Slowest relaxation of a stirred mixture of 3 species

N particles react by
2A ⇌ 2C, k = 9 forward, 1 back
A + C ⇌ 2B, k = 8 forward, 6 back
A + C ⇌ B + C, k = 4 forward, 2 back
A + C ⇌ 2C, k = 3 forward, 1 back
B + C ⇌ 2C, k = 6 forward, 4 back
at rates k·nn′/N, or k·n(n − 1)/N for like reactants. Bound the master equation's least nonzero decay rate Δ, over all compositions, as N → ∞.

All bounds are rounded outwards (lower ones down, upper ones up). The percentage width comes from the printed bounds.

Write dp/dt = −Hp/N. Detailed balance holds at A:B:C = 1:2:3, so H is similar to a sum of positive terms hᵢⱼ, one for each pair of particles. Two particles: H = [[18,0,0,0,−2], [0,15,−12,−2,−2], [0,−8,12,0,0], [0,−4,0,8,−8], [−18,−3,0,−6,12]] on AA,AC,BB,BC,CC; and H = 0 on any other pair. So a pair term has norm 24.

Upper bounds. The fractions obey a′ = −18a² − 15ac + 6b² + 2bc + 3c², b′ = 20ac − 12b² − 8bc + 4c², c′ = 18a² − 5ac + 6b² + 6bc − 7c². Near an equilibrium, linear observables are eigenfunctions up to an error of order 1/√N, so each nonzero eigenvalue x of the linearized dynamics is at least Δ. Its matrix is minus the Jacobian. For example, by composition A:B:C,
1:2:3 has [[81,−30,−7], [−60,72,−28], [−21,−42,35]]/6, x(3x² − 94x + 672) = 0, so Δ ≤ (47 − √193)/3 ≤ 11.0359.

Lower bounds. H² sums products of pair terms that coincide (≥ 0), share one particle (T) or are disjoint (R ≥ 0). If T + tR ≥ κH for n particles and some fixed t, averaging over the n-subsets of N particles gives T + tR(n − 3)/(N − 3) ≥ κH(N − 2)/(n − 2). For large N the left side is at most H², so Δ ≥ κ/(n − 2). For n = 3, κ is the least generalized eigenvalue away from the zero mode. On the class of connected states on which H acts:
AAA,AAB,AAC,ABB,ABC,ACC,BBB,BBC,BCC,CCC: H = [[54,0,0,0,0,−2,0,0,0,0], [0,18,0,0,0,0,0,0,−2,0], [0,0,48,−12,−2,−2,0,0,0,−6], [0,0,−16,12,0,0,0,0,0,0], [0,0,−8,0,23,−8,−36,−4,−2,0], [−54,0,−6,0,−6,42,0,−12,−4,−6], [0,0,0,0,−8,0,36,0,0,0], [0,0,0,0,−4,−16,0,28,−8,0], [0,−18,0,0,−3,−8,0,−12,28,−24], [0,0,−18,0,0,−6,0,0,−12,36]], T = [[1944,0,0,0,0,−132,0,24,8,12], [0,0,0,0,0,16,0,0,−32,48], [0,0,1602,−396,−96,−102,72,32,60,−312], [0,0,−528,96,16,16,0,0,0,96], [0,0,−384,48,448,−272,−1152,−16,0,144], [−3564,72,−306,36,−204,1288,216,−444,−32,−222], [0,0,64,0,−256,64,864,0,0,0], [864,0,128,0,−16,−592,0,608,−256,240], [432,−288,360,0,0,−64,0,−384,768,−1032], [324,216,−936,216,108,−222,0,180,−516,1026]], κ = −5.508
That proves nothing.

Lower bounds on Δ as n grows. Knabe's version uses only the n-particle gap ε and the pair term's norm, and the other columns are κ/(n − 2):
n | largest matrix | gap ε of H ≥ | Knabe (ε − 24)/(n − 2) | t = 0 | t = 1 | t = 100 | seconds
3 | 10 | 7.614 | none | fails (≈ −5.5) | fails (≈ −5.5) | fails (≈ −5.5) | 0.02
4 | 15 | 20.37 | none | fails (≈ −0.45) | 3.19 | 8.25 | 0.04
5 | 21 | 35.45 | 3.81 | 2.48 | 5.94 | 10.91 | 0.03
7 | 36 | 60.01 | 7.202 | 5.31 | 8.05 | 10.982 | 0.1
10 | 66 | 93.68 | 8.71 | 6.63 | 9.19 | 11.006 | 0.04
15 | 136 | 149.1 | 9.62 | 7.55 | 9.91 | 11.018 | 0.09
25 | 351 | 259.7 | 10.2 | 8.09 | 10.40 | 11.0266 | 0.6

So 11.0266 ≤ Δ ≤ 11.0359, a width of 0.084% of the upper bound. A worst state (uncertified) at n = 25, t = 100 has mean composition 17:33:50%, against 17:33:50% for the best equilibrium above.